Uncertainty principles compared for a quartic potential in two dimensions

A particle in two dimensions has H = −∇² + V with V = 4r⁴ + 4r³ + 9r² (ħ²/2m = 1). E₀ is its lowest energy. Find which inequalities for the kinetic energy T bound E₀, and how well.

Bounds are rounded outwards (lower ones down, upper ones up). Gaps and percentages come from the rounded numbers as printed.

The ground state has no node, so work among radial states. Here ∇²ψ = ψ″ + ψ′/r, with weight r.

The radial field r^q has divergence (q + 1)r^(q − 1), so Cauchy–Schwarz gives 4T⟨r^(2q)⟩ ≥ (q + 1)²⟨r^(q − 1)⟩². The power means ⟨r^k⟩^(1/k) grow with k.

Hardy, q = −1. T ≥ 0, so H ≥ U = 4r⁴ + 4r³ + 9r², and
  U = 4r⁴ + 4r³ + 9r² ≥ 0
gives E₀ ≥ 0.

Coulomb, q = 0. With s = 1/⟨1/r⟩, T ≥ 1/(4s²), while ⟨r⁴⟩ ≥ s⁴, ⟨r³⟩ ≥ s³ and ⟨r²⟩ ≥ s². So ⟨H⟩ ≥ F = 4s⁴ + 4s³ + 9s² + 1/(4s²), and
  s²(F − 13/4) = 4s⁶ + 4s⁵ + 9s⁴ − 13s²/4 + 1/4 = (s − 3/8)²(4s⁴ + 7s³ + 219s²/16 + 297s/32 + 16/9) + 77s²/9216 + 173s/6144 ≥ 0
gives E₀ ≥ 13/4 = 3.25.

Heisenberg, q = 1. With s = √⟨r²⟩, T ≥ 1/s², while ⟨r⁴⟩ ≥ s⁴, ⟨r³⟩ ≥ s³ and ⟨r²⟩ = s². So ⟨H⟩ ≥ F = 4s⁴ + 4s³ + 9s² + 1/s², and
  s²(F − 111/16) = 4s⁶ + 4s⁵ + 9s⁴ − 111s²/16 + 1 = s(s − 1/2)²(4s³ + 8s² + 16s + 14) + (49/16)(s − 4/7)² ≥ 0
gives E₀ ≥ 111/16 > 6.937.

Upper bound. The mean energy of any trial state is at least E₀. The state ψ = e^(−a²r²/2) has ⟨rⁿ⁺²⟩/⟨rⁿ⟩ = (n + 2)/(2a²) and ⟨r⟩ = √π/(2a), and kinetic energy a². So ⟨H⟩ = a² + 8/a⁴ + 3√π/a³ + 9/a², which has a minimum near a = 2.03, and a = 2 gives E₀ ≤ 4 + 1/2 + 3√π/8 + 9/4 = 27/4 + 3√π/8 < 7.415.

So 6.937 ≤ E₀ ≤ 7.415, a gap of 6.5% of the zero-point energy. Numerically (uncertified) E₀ ≈ 7.3980. On the same scale the lower bounds 0.000, 3.250 and 6.937 miss it by 100%, 56% and 6.2%, and the upper by 0.23%.